A Delsarte–Yudin test of the axes through a cyclic code of length 16 and dimension 7 over GF(3) as a ground state of 1/r² on ℝP³¹

N = 2187 undirected axes in ℝ³² act as classical particles. Two at an angle θ have the distance r = sin θ. The energy E sums 1/r² over all 2390391 pairs, and E₀ is its minimum. The candidate is the axes through the sequences of length 16 over GF(3) that obey the linear recurrence with characteristic polynomial z⁷ + 2z⁶ + z⁵ + z⁴ + 2z³ + 1, with each symbol replaced by a vertex of an equilateral triangle centred at 0 and the whole vector normalized.

Bounds are rounded outwards (lower ones down, upper ones up). Unlike other decimals, differences from a bound (also as percentages) use its printed value, and shares of the slack are rounded so that they add up.

Words that differ in w places have the inner product 1 − (3/32)w. The code is linear, and listing it gives each word's partners as 16 at w = 6, 160 at w = 7, 320 at w = 9, 816 at w = 10, 360 at w = 12, 480 at w = 13, 32 at w = 15, 2 at w = 16. For axes these inner products are squared.

With t = cos²θ, a pair has f(t) = 1/(1 − t). The zonal polynomials of ℝP³¹ are P₁ = (32t − 1)/31, P₂ = (408t² − 68t + 1)/341, P₃ = (3648t³ − 1368t² + 108t − 1)/2387, … Decimals are calculated from unrounded values, and then rounded.
t | partners n | f | P₁ | P₂ | P₃
1/256 | 816 | 256/255 | −7/248 | 6067/2793472 | −0.00025085
1/64 | 360 | 64/63 | −1/62 | 19/174592 | 215/1396736
25/1024 | 320 | 1024/999 | −7/992 | −1763/1441792 | 0.00036632
49/1024 | 480 | 1024/975 | 17/992 | −0.0038700 | 0.00060129
121/1024 | 160 | 1024/903 | 89/992 | −0.0039248 | −0.00055321
169/1024 | 32 | 1024/855 | 137/992 | 0.0026112 | −0.0016918
49/256 | 16 | 256/207 | 41/248 | 24019/2793472 | −0.0020383
1/4 | 2 | 4/3 | 7/31 | 19/682 | −5/4774
So E/N = ½ Σ n f = 1129.6321. The candidate's structure factors S_k = 1 + Σ n P_k are S₁ = 0, S₂ = 0.21138, S₃ = 1.0792, so it's a 1-design. Any configuration's S_k are sums of squares, and for h = Σ c_k P_k,
2E/N = 2187c₀ − h(1) + Σ n (f − h) + Σ_(k≥1) c_k S_k.
A bound needs h ≤ f and c₁, c₂, … ≥ 0.

In an ideal 2-design, the 2186 partners would have Σt = 2155/32, Σt² = 5473/1088. Radau quadrature puts them at 0 and the root of 73270t − 5473, that is at 0, 0.0747, with weights 1284.43, 901.57. Let h touch f nearby. The divided differences of f at 0, 1/13, 1/13 are
order 0: 1, 13/12, 13/12
order 1: 13/12, 169/144
order 2: 169/144
Newton's products expand as
t = 1/32 + (31/32) P₁
t(t − 1/13) = 5/14144 + (217/2496) P₁ + (341/408) P₂
So h = 162041/156672 + (31837/27648) P₁ + (57629/58752) P₂. The slack f − h = (169/144)t(t − 1/13)²/(1 − t) is nonnegative on [0, 1). Hence E₀/N ≥ (2187c₀ − h(1))/2 = (2187 × 162041/156672 − 19/6)/2, and
1129.389 ≤ E₀/N ≤ 1129.633.

These bounds differ by 0.244, which is 23% of the 1.06 saved over random positions. Of the slack, 4.1% comes from t = 1/256, 5.2% from t = 1/64, 5.4% from t = 25/1024, 5.0% from t = 49/1024, 8.8% from t = 121/1024, 11.9% from t = 169/1024, 12.0% from t = 49/256, 4.8% from t = 1/4 and 42.8% from S₂.

Lower degrees give 1127.7 (degree 1, contacts at 0.031).